8 + 8 unequal charges on the sphere S³ with the Coulomb repulsion 1/r

16 classical particles lie on the unit sphere in ℝ⁴: 8 of kind A with charge q = 1 and 8 of kind B with charge q = 2. A pair at chord distance r has the energy qq′ times 1/r. Enclose the lowest total energy E₀.

Bounds are rounded outwards (lower ones down, upper ones up). Unless stated otherwise, gaps come from the printed bounds, and shares of the gap are rounded so that they add up.

With t = x·y = 1 − r²/2, two unit charges have f(t) = 1/(2 − 2t)^(1/2). The zonal polynomials of S³ are P₁ = t, P₂ = (4t² − 1)/3, P₃ = 2t³ − t, P₄ = (16t⁴ − 12t² + 1)/5, … By the addition theorem, Σ_ij z_i z_j P_k(t_ij) ≥ 0 for any weights z.

First take z = q. Then any h = Σ c_k P_k ≤ f with c₁, c₂, … ≥ 0 gives E₀ ≥ [576c₀ − 40h(1)]/2, as Σq = 24 and Σq² = 40. That is the Delsarte–Yudin problem for M = 72/5 ≈ 14.4 equal particles. If their low multipoles vanished, a particle's partners would have Σ t^j = M⟨t^j⟩ − 1, with the uniform average ⟨t^j⟩, that is −1, 2.6, −1, 0.8, −1, … The best h of degree m touches f at the nodes t of their Gauss or Radau rule, with weights w, and proves 20 Σ w f. The table uses the unrounded t and w.
m | t (w) | f(t) | lower bound
1 | −0.075 (13.4) | 0.6821 | 182.8
2 | −1 (2.42), 4/31 (10.98) | 0.5000, 0.7577 | 190.60
3 | −0.602 (5.41), 0.283 (7.99) | 0.5587, 0.8349 | 193.855
4 | −1 (0.14), −0.579 (5.39), 0.288 (7.87) | 0.5000, 0.5627, 0.8378 | 193.915

A single h touches f at the same t for all pairs, whatever their charges. Instead give pairs of the kinds a and b their own h_ab = c_ab + Σ G_k[a, b] P_k ≤ f. If the matrices G_k are positive semidefinite, each multipole term T_k = ½ Σ_ij q_i q_j G_k[a_i, a_j] P_k(t_ij) is nonnegative, and E is a constant plus Σ_pairs qq′(f − h_ab) + Σ T_k. A certificate of degree 4, checked in interval arithmetic, is
h_AA = 0.80004 + 0.5132 P₁ + 0.3334 P₂ + 0.1794 P₃ + 0.059 P₄
h_AB = 0.79036 + 0.4757 P₁ + 0.2754 P₂ + 0.1203 P₃ + 0.0266 P₄
h_BB = 0.77957 + 0.441 P₁ + 0.2275 P₂ + 0.0807 P₃ + 0.012 P₄
The G_k pass an exact positivity test, with determinants 3.1×10⁻⁵, 3.3×10⁻⁶, 5.5×10⁻⁶, 4.4×10⁻⁷. The constant is qq′c_ab for each pair, less ½q² Σ_k G_k[a, a] for each particle:
E₀ ≥ 28 × 0.80004 + 128 × 0.79036 + 112 × 0.77957 − 4 × 1.085 − 16 × 0.7612 = 194.35984.

Semidefinite programs give the best certificates. The middle columns are the dual optimum's nearest shell with at least 0.05 partners, as t (partners), and are uncertified.
degree | A around A | A around B | B around B | lower bound | seconds
1 | −0.015 (7) | −0.06 (8) | −0.106 (7) | 182.8 | 0.07
2 | 0.224 (6.32) | 0.153 (6.14) | 0.075 (6.03) | 190.72 | 0.1
4 | 0.5 (2.56) | 0.337 (4.84) | 0.177 (4.43) | 194.364 | 0.2
5 | 0.475 (3.45) | 0.341 (4.24) | 0.187 (4.71) | 194.377 | 0.2
9 | 0.477 (3.59) | 0.343 (4.12) | 0.185 (4.8) | 194.379 | 0.4
16 | 0.477 (3.59) | 0.343 (4.12) | 0.185 (4.8) | 194.379 | 0.7

The best of 800 numerical descents has its nearest pairs in these ranges (up to four in a row).
pairs | t (partners) | energy of all such pairs
A around A | 0.54 to 0.47 (2.5), 0.24 (0.5), −0.01 (0.25), −0.1 to −0.12 (1.25) | 21.527
A around B | 0.41 to 0.33 (3.75), 0.25 (0.25), −0.03 (0.5), −0.13 (0.13) | 94.299
B around B | 0.23 to 0.08 (4.75), −0.66 to −0.69 (2.25) | 78.711
So 194.379 ≤ E₀ ≤ 194.537. Relative to the correlation energy (the 32.95 saved over random positions), the gap is 1.9% with a single h of degree 4, and with matrices 36% at degree 1, 12% at 2, 0.53% at 4, 0.49% at 5, 0.48% at 9 and 0.48% at 16.

From unrounded values, the last gap comes from f − h on AB pairs (43%), f − h on AA pairs (19%), T₄ (12%), T₅ (8%) and other terms, each no larger (18% in all). In the degree-16 certificate, the top eigenvectors of G₁, G₂, …, times the charges, weight a B 1.85, 1.64, 1.32, 0.8, −0.3 times as much as an A, against the charge ratio 2.